The mixture A₄B₂ in a three-dimensional trap, with Coulomb forces

Four bosons A of mass 1 and two bosons B of mass 4 move in ℝ³, each with p²/2m + ½mx² (ħ = ω = 1). A pair at distance r has V = 4.5/r for AA, V = 1.5/r for AB and V = 0.5/r for BB. E is the ground-state energy.

Bounds, including those on the pairs' levels, are rounded outwards (lower ones down, upper ones up). The gap and its percentage come from the printed numbers.

The total mass is 4 + 8 = 12. Post's identity makes H − 3/2 a sum of pair terms ½wp² + ½kr² + V, with k = mm′/12 and w = (m + m′)²/(12mm′). Bazley's projection certifies their levels.
pair | number | k | w | √(wk) | first order | level ≥
AA | 6 | 1/12 | 1/3 | 0.16667 | 0.2500 + 3.5905 | 1.9325
AB | 8 | 1/3 | 25/48 | 0.41667 | 0.6250 + 1.5139 | 1.7450
BB | 1 | 4/3 | 1/3 | 0.66667 | 1.0000 + 0.7979 | 1.7026
So E ≥ 1.5 + 6 × 1.9325 + 8 × 1.7450 + 1.7026 = 28.7576.

The internal kinetic energy of A₄ and B₂ can be reshared, since any normalized mix of pᵢ − P/N, pⱼ − P′/N′ and two species' relative momentum is conjugate to r, with P and P′ their total momenta. A share s from N bosons of total mass M gives like pairs w = 4s/M, and n unlike pairs √w = Σ√(s(N − 1)²/Mn) + √((M + M′)²/12MM′n). A gives 0.29 (was 1/3) to AA and 0.71 (was 2/3) to AB; B gives 0.26 (was 1/3) to AB and 0.74 (was 2/3) to BB (0.53 s to optimize).
pair | w, rounded down | √(wk) | first order | level ≥
AA | 0.29 × 1 ≥ 0.29000 | 0.15546 | 0.2332 + 3.7177 | 1.9224
AB | [√(0.71 × 9/32) + √(0.26 × 1/64) + √(3/64)]² ≥ 0.52868 | 0.4198 | 0.6297 + 1.5082 | 1.7481
BB | 0.74 × 1/2 ≥ 0.37000 | 0.7024 | 1.0536 + 0.7773 | 1.7438
Now E ≥ 1.5 + 6 × 1.9224 + 8 × 1.7481 + 1.7438 = 28.7630.

From above take exp(−½Σar²), with a = −0.056 for AA, 0.24 for AB and 0.96 for BB. A pair has ⟨r²⟩ = (3/2)R and ⟨1/r⟩ = 2/√(πR), where R is its resistance in a network of conductances a. Modes within A have stiffness −4 × 0.056 + 2 × 0.24 = 0.256 and within B have stiffness 4 × 0.24 + 2 × 0.96 = 2.88. Energies are rounded up.
pair | R | (3/4)a(1/m + 1/m′) | (3/4)kR | ⟨V⟩ | all such pairs
AA | 2/0.256 ≈ 7.8125 | −0.0840 | 0.4883 | 1.8167 | 13.3260
AB | (3/4)/0.256 + (1/2)/2.88 + 1/1.920 ≈ 3.6241 | 0.2250 | 0.9061 | 0.8891 | 16.1616
BB | 2/2.88 ≈ 0.69444 | 0.3600 | 0.6945 | 0.6771 | 1.7316
With the centre of mass, E ≤ 32.7192.

So 28.7630 ≤ E ≤ 32.7192. The gap 3.9562 is 21% of the trial state's Σ|⟨V⟩| = 18.7, and resharing gained little. Gaussians of the unrounded widths overshoot the reshared levels by totals of 2.4626 for AA, 1.2521 for AB and 0.0274 for BB, leaving 0.2141 for the trial state's extra kinetic energy and rounding.

Scaling every V gives:
V for AB | A's share to AB | Post | reshared | upper
0.3/r | 0.78 | 14.462 | 14.488 | 15.120
6/r | 0.68 | 63.018 | 63.018 | 75.999